The saturation field of a spin-(1, ½, ½) Heisenberg strip with three sites, one triangle and one pentagon per cell

Each cell n ∈ ℤ has spins aₙ, bₙ and cₙ of lengths 1, ½ and ½ (ħ = 1), and

H = H₀ − h Sᶻ_total, with H₀ = Σₙ [aₙ·bₙ + bₙ·cₙ + aₙ·cₙ + bₙ·bₙ₊₁ + cₙ·aₙ₊₂].

Bracket h_sat, the least h at which the polarized state is a ground state.

Upper bounds are rounded up.

The polarized state has ⟨H₀⟩ = 3 × 1/2 + 2 × 1/4 = 2 per cell. A magnon (one spin lowered by a step) of momentum k costs an eigenvalue of h + T, where the Hermitian matrix T has

T_aa = −1.5, T_bb = −2.5 + cos k, T_cc = −2.5, T_ab = 0.5√2, T_ac = 0.5√2 (1 + e^(−2ik)), T_bc = 0.5.

With u = cos k, det(h + T) = h³ + uh² − 6.5h² − 2u²h − 4uh + 13h − 2u³ + 6u² + 3.75u − 7.75. This is h(h − 2)(h − 3.5) at k = 0 and (h − 3.5)(h² − 4h + 1) at k = π. Over all k, the largest root in h occurs at k ≈ 0.920π. Below it a magnon lowers the energy, so h_sat ≥ h₁ ≈ 3.73744.

For each spin let ν = s − Sᶻ and β = S⁺/√(2s). Then, summing the quadratic form over sites, H = const + β†(h + T)β + V, with

V = Σₙ [ν(aₙ)ν(bₙ) + ν(bₙ)ν(cₙ) + ν(aₙ)ν(cₙ) + ν(bₙ)ν(bₙ₊₁) + ν(cₙ)ν(aₙ₊₂) + (h − 1.5) ν(aₙ)(ν(aₙ) − 1)/2].

Every part is nonnegative at h₁, so h_sat = h₁ exactly.

For comparison, H is the sum of the translates of

K = (1/2) (a₂·b₂ + a₃·b₃) + b₂·c₂ + a₂·c₂ + b₂·b₃ + c₁·a₃ − h[(1/2) (aᶻ₂ + aᶻ₃ + bᶻ₂ + bᶻ₃ + cᶻ₁ + cᶻ₂)],

whose polarized state lies below all its states with 1, 2, 3 and 4 magnons beyond h ≈ 4.330, 3.805, 3.253 and 2.507 respectively (no larger number needs more than the highest of these), so h_sat ≤ 4.330. Adding to K the best terms that cancel between translates gives 3.73745.

With coupling g on cₙ·aₙ₊₂, the cluster c₁…a₄ confirms each h₁ as h_sat to 0.00001:

g | h₁ | reached at
−1 | 2 + √3 ≈ 3.7321 | k = π
0.25 | 2 + √3 ≈ 3.7321 | k = π
0.5 | 2 + √3 ≈ 3.7321 | k = π
1.5 | 4.25 | k = 0
2 | 5 | k = 0
3 | 6.5 | k = 0